A particle in a polyiamond of 38 triangles

·· ·· ·· ·· ·· ▲A ·· ·· ·· ·· ·· ··
·· ·· ·· ·· ▲B ▼C ▲D ▼E ▲F ·· ·· ··
·· ▲G ▼H ▲I ▼J ▲K ▼L ▲M ▼N ·· ·· ··
▲O ▼P ▲Q ▼R ▲S ▼T ▲U ▼V ▲W ▼X ·· ··
·· ·· ▼Y ▲Z ▼a ▲b ▼c ▲d ▼e ▲f ▼g ▲h
·· ·· ·· ·· ·· ·· ·· ▼i ▲j ▼k ·· ▼l

These equilateral triangles of side 1 are joined along their common edges. Bound the lowest eigenvalue λ₁ of the continuum −∇² with hard walls. How fast do the bounds converge?

Bounds are rounded outwards (lower ones down, upper ones up), and the tabulated levels μ are rounded down. Gaps and errors come from the printed numbers.

The area is 19√3/2, so Faber–Krahn gives λ₁ ≥ 1.104. Along the three lattice directions, chord lengths ℓ are at most (5, 5, 4) in T, U, V and c; (5, 4, 4) in J, K, L and M; (5, 5, 3) in W, d and e. Each chord costs at least π²/ℓ², |∇ψ|² is 2/3 of the three squared derivatives' sum, and no triangle, listed or not, has a smaller Σ1/ℓ² than the first, so λ₁ ≥ (2π²/3)(1/25 + 1/25 + 1/16) ≥ 0.9376.

Crouzeix–Raviart functions are linear on each triangle and match only at edge midpoints. Their lowest level μ obeys μu = 16u − 4s, where s sums u over the other edges of an edge's two triangles. By Collatz–Wielandt, the largest s/u for any positive u on the 46 inner edges bounds μ from below:

edge | u | s | s/u ≤
AC | 18 | 27 + 36 = 63 | 3.500
BC | 27 | 18 + 43 + 36 = 97 | 3.593
BJ | 43 | 27 + 57 + 73 = 157 | 3.652
CD | 36 | 18 + 27 + 29 + 58 = 132 | 3.667
DE | 29 | 36 + 58 + 12 = 106 | 3.656
DL | 58 | 36 + 29 + 78 + 67 = 210 | 3.621
EF | 12 | 29 + 15 = 44 | 3.667
FN | 15 | 12 + 41 = 53 | 3.534
GH | 14 | 15 + 35 = 50 | 3.572
GP | 15 | 14 + 12 + 28 = 54 | 3.600
HI | 35 | 14 + 57 + 57 = 128 | 3.658
IJ | 57 | 43 + 35 + 57 + 73 = 208 | 3.650
IR | 57 | 35 + 57 + 49 + 68 = 209 | 3.667
JK | 73 | 43 + 57 + 78 + 88 = 266 | 3.644
KL | 78 | 58 + 73 + 88 + 67 = 286 | 3.667
KT | 88 | 73 + 78 + 83 + 88 = 322 | 3.660
LM | 67 | 58 + 78 + 41 + 68 = 245 | 3.657
MN | 41 | 15 + 67 + 68 = 150 | 3.659
MV | 68 | 67 + 41 + 79 + 61 = 248 | 3.648
OP | 12 | 15 + 28 = 43 | 3.584
PQ | 28 | 15 + 12 + 49 + 26 = 102 | 3.643
QR | 49 | 57 + 28 + 26 + 68 = 179 | 3.654
QY | 26 | 28 + 49 + 16 = 93 | 3.577
RS | 68 | 57 + 49 + 83 + 60 = 249 | 3.662
ST | 83 | 88 + 68 + 60 + 88 = 304 | 3.663
Sa | 60 | 68 + 83 + 31 + 37 = 219 | 3.650
TU | 88 | 88 + 83 + 79 + 72 = 322 | 3.660
UV | 79 | 68 + 88 + 72 + 61 = 289 | 3.659
Uc | 72 | 88 + 79 + 44 + 52 = 263 | 3.653
VW | 61 | 68 + 79 + 30 + 46 = 223 | 3.656
WX | 30 | 61 + 46 = 107 | 3.567
We | 46 | 61 + 30 + 44 + 33 = 168 | 3.653
YZ | 16 | 26 + 31 = 57 | 3.563
Za | 31 | 60 + 16 + 37 = 113 | 3.646
ab | 37 | 60 + 31 + 44 = 135 | 3.649
bc | 44 | 72 + 37 + 52 = 161 | 3.660
cd | 52 | 72 + 44 + 44 + 29 = 189 | 3.635
de | 44 | 46 + 52 + 29 + 33 = 160 | 3.637
di | 29 | 52 + 44 + 10 = 106 | 3.656
ef | 33 | 46 + 44 + 15 + 15 = 120 | 3.637
fg | 15 | 33 + 15 + 5 = 53 | 3.534
fk | 15 | 33 + 15 + 7 = 55 | 3.667
gh | 5 | 15 + 2 = 17 | 3.400
hl | 2 | 5 | 2.500
ij | 10 | 29 + 7 = 36 | 3.600
jk | 7 | 15 + 10 = 25 | 3.572

So μ ≥ 16 − 4×11/3 = 4/3, from CD, EF, IR, KL and fk. Liu's bound 1/λ₁ ≤ 1/μ + (0.1893h)² allows for what such functions miss on triangles of side h. With h = 1 it gives λ₁ ≥ 1.272. From above, take a continuous piecewise linear ψ with these values on the lattice with h = 1/2, where dots lie on the wall:

                         ·
                       ·   ·
                     ·   2   ·   ·   ·
                   ·   5   6   5   3   ·
         ·   ·   ·   7  10  10   7   3   ·
       ·   3   6  10  14  15  12   6   ·
     ·   3   7  11  15  17  15  10   ·   ·   ·
   ·   1   5  10  14  16  16  13   7   2   ·
 ·   ·   ·   5   9  12  13  12   9   5   ·   ·   ·
           ·   4   6   7   7   7   6   3   1   0   ·
             ·   ·   ·   ·   ·   3   3   1   ·   0   ·
                               ·   1   1   ·   ·   ·
                                 ·   ·   ·       ·

With Σψ² = 4161 and Σψψ′ = 11199 over neighbouring pairs, λ₁ ≤ 32(12483 − 11199)/(12483 + 11199) ≤ 1.735. On finer meshes, the same two methods give:

h | edges | μ | lower | upper | gap/upper | time
1/2 | 206 | 1.5292 | 1.5085 | 1.7225 | 12% | 10 ms
1/4 | 868 | 1.57963 | 1.57406 | 1.64871 | 4.5% | 20 ms
1/8 | 3560 | 1.59864 | 1.59721 | 1.62448 | 1.7% | 50 ms
1/16 | 14416 | 1.605931 | 1.60557 | 1.61593 | 0.64% | 0.7 s (also bounding λ₂ to λ₅)

Given λ₂ ≥ 3.38 from the last mesh, Lehmann–Goerisch with 3449 quartic functions narrows this to 1.610702 ≤ λ₁ ≤ 1.610744.

Against λ₁ ≈ 1.61072, halving h divides the lower bound's error by 2.79, 2.71 and 2.62 in turn, and the upper bound's by 2.94, 2.76 and 2.64. The widest corners are 300°, where ψ grows as r^(3/5), so the factor should tend to 2^(6/5) = 2.30 rather than 4.